Building a superpotential for a potential that changes its power in four dimensions, one function at a time

In the continuum in four dimensions, H = −∇² + V(r) (ħ = 1, mass ½), with V(r) = 4r²/√(1 + r²). Bound the lowest level E with ℓ = 0 and with ℓ = 2 by factorizing H. Errors are relative to the kinetic energy.

Bounds are rounded outwards (lower ones down, upper ones up). Errors come from the printed numbers, unless stated otherwise.

For ℓ = 0 and any φ(r), let A = d/dr − 3/(2r) + φ. On reduced radial functions H = A†A + L, where L = V + φ′ + 3φ/r − φ², so E ≥ inf L (Barta), as A†A ≥ 0. If the solution of Au = 0 has a finite norm and energy, it gives the upper bound ⟨L⟩. Maximizing inf L is a convex problem. Of 32 candidate terms, each step adds the one that does best and can be rounded and proved in interval arithmetic, with near ties going to the shorter formula. A few of the others, picked by rank, are compared with it, using unrounded and uncertified optima. The tables give each step's bounds, L at a few radii, and the time to round and prove the lower bound. Errors are measured from the middle of the node count's interval.

1. Alone, r e^(−0.2r) leaves an error of 0.89%. Using r/√(4 + r²) instead would make it 3.6 times as large, and using √r instead would make it 18 times as large. With φ = 1.656r e^(−0.2r), L = 6.624e^(−0.2r) − 0.3312r e^(−0.2r) + 4r²/√(1 + r²) − 2.742336r²e^(−0.4r) ≥ 6.141, tightest at r ≈ 1.3.
2. Adding r e^(−0.25r²) removes 36% of the error. That gain would be 90% as large with r/√(25 + r²), under 1% with e^(−r) and under 1% with a constant. With φ = 1.7r e^(−0.2r) − 0.0435r e^(−0.25r²), L = 6.8e^(−0.2r) − 0.34r e^(−0.2r) + 4r²/√(1 + r²) − 2.89r²e^(−0.4r) − 0.174e^(−0.25r²) + 0.02175r²e^(−0.25r²) + 0.1479r²e^(−0.05r(4 + 5r)) − 0.00189225r²e^(−0.5r²) ≥ 6.149, tightest at r ≈ 0.76 and 1.6.
3. Adding r/(4 + r²) removes 21% of the error. That gain would be 71% as large with r e^(−5r), under 1% with e^(−r) and under 1% with a constant. With φ = 1.6r e^(−0.2r) − 0.22r e^(−0.25r²) + 1.108r/(4 + r²), φ′ = 0.32(5 − r)e^(−0.2r) + 0.11(r² − 2)e^(−0.25r²) − 1.108(2 + r)(r − 2)/(4 + r²)² and L ≥ 6.152, tightest at r ≈ 0.85 and 1.7.
4. Adding r/√(25 + r²) removes 84% of the error. That gain would be 95% as large with r e^(−0.5r). With φ = 0.5r e^(−0.2r) − 0.48r e^(−0.25r²) + 4.274r/(4 + r²) + 2.3864r/√(25 + r²), φ′ = 0.1(5 − r)e^(−0.2r) + 0.24(r² − 2)e^(−0.25r²) − 4.274(2 + r)(r − 2)/(4 + r²)² + 59.66/(25 + r²)^(3/2) and L ≥ 6.1613, tightest at r ≈ 0.56, 1.2 and 2.0.
5. Adding r/(1 + r²) removes 56% of the error. That gain would be 99% as large with r/√(1 + r²). With φ = −0.02r e^(−0.2r) − 0.23r e^(−0.25r²) + 3.14r/(4 + r²) + 4.401r/√(25 + r²) + 0.1254r/(1 + r²), φ′ = 0.004(r − 5)e^(−0.2r) + 0.115(r² − 2)e^(−0.25r²) − 3.14(2 + r)(r − 2)/(4 + r²)² + 110.025/(25 + r²)^(3/2) − 0.1254(1 + r)(r − 1)/(1 + r²)² and L ≥ 6.16233, tightest at r ≈ 0, 1.2 and 1.9.

A validated node count gives 6.1631252 < E < 6.1631253, with a kinetic energy near 2.50.
step | lower | error | upper | error | L(0.3) | L(0.72) | L(1.1) | L(1.7) | L(3) | time
1 | 6.141 | 0.89% | u ∉ L² | – | 6.271 | 6.146 | 6.142 | 6.160 | 7.040 | 20 ms
2 | 6.149 | 0.57% | u ∉ L² | – | 6.266 | 6.150 | 6.156 | 6.151 | 6.801 | 40 ms
3 | 6.152 | 0.45% | u ∉ L² | – | 6.283 | 6.156 | 6.156 | 6.153 | 6.649 | 70 ms
4 | 6.1613 | 0.073% | 6.163155 | 0.0012% | 6.1731 | 6.1620 | 6.1615 | 6.1627 | 6.405 | 0.1 s
5 | 6.16233 | 0.032% | 6.163136 | 0.00043% | 6.16353 | 6.16246 | 6.16234 | 6.16261 | 6.306 | 0.2 s

Refitting without one term multiplies the final unrounded error by 1.0 (r e^(−0.2r)), 3.2 (r e^(−0.25r²)), 6.0 (r/(4 + r²)), 3.9 (r/√(25 + r²)) and 2.3 (r/(1 + r²)). At step 4 the dual optimum (uncertified), the lowest-energy distribution that these terms can't rule out, puts probabilities 0.24, 0.59 and 0.17 at r ≈ 0.57, 1.2 and 2.0. Its ⟨r⟩ ≈ 1.18 and ⟨V⟩ ≈ 3.66 compare with the true 1.18 and 3.66.

For ℓ = 2, L = V + φ′ + 7φ/r − φ².

1. Alone, r e^(−0.2r) leaves an error of 2.9%. Using r/√(4 + r²) instead would make it 1.9 times as large, and using √r instead would make it 2.1 times as large. With φ = 1.5r e^(−0.2r), L = 12e^(−0.2r) − 0.3r e^(−0.2r) + 4r²/√(1 + r²) − 2.25r²e^(−0.4r) ≥ 10.74, tightest at r ≈ 1.8.
2. Adding r/√(4 + r²) removes 76% of the error. That gain would be 92% as large with r e^(−0.25r²). With φ = 3r e^(−0.2r) − 2.77r/√(4 + r²), L = 24e^(−0.2r) − 0.6r e^(−0.2r) + 4r²/√(1 + r²) − 22.16/√(4 + r²) − 9r²e^(−0.4r) + 16.62r²e^(−0.2r)/√(4 + r²) − 7.6729r²/(4 + r²) + 2.77r²/(4 + r²)^(3/2) ≥ 10.83, tightest at r ≈ 2.2.
3. Adding r e^(−0.04r²) removes 35% of the error. That gain would be 44% as large with √r. With φ = 4.5r e^(−0.2r) − 4.3r/√(4 + r²) − 0.5386r e^(−0.04r²), φ′ = 0.9(5 − r)e^(−0.2r) − 17.2/(4 + r²)^(3/2) + 0.021544(2r² − 25)e^(−0.04r²) and L ≥ 10.84, tightest at r ≈ 1.4 and 2.5.

A validated node count gives 10.8585 < E < 10.8586, with a kinetic energy near 4.09.
step | lower | error | upper | error | L(0.8) | L(1.4) | L(1.9) | L(2.5) | L(3) | time
1 | 10.74 | 2.9% | u ∉ L² | – | 10.97 | 10.79 | 10.74 | 10.93 | 11.38 | 20 ms
2 | 10.83 | 0.70% | u ∉ L² | – | 10.898 | 10.842 | 10.841 | 10.845 | 11.013 | 40 ms
3 | 10.84 | 0.45% | u ∉ L² | – | 11.091 | 10.841 | 10.851 | 10.841 | 10.898 | 80 ms

At step 3 the dual optimum (uncertified), the lowest-energy distribution that these terms can't rule out, puts probabilities 0.52 and 0.48 at r ≈ 1.45 and 2.42. Its ⟨r⟩ ≈ 1.92 and ⟨V⟩ ≈ 6.78 compare with the true 1.91 and 6.77.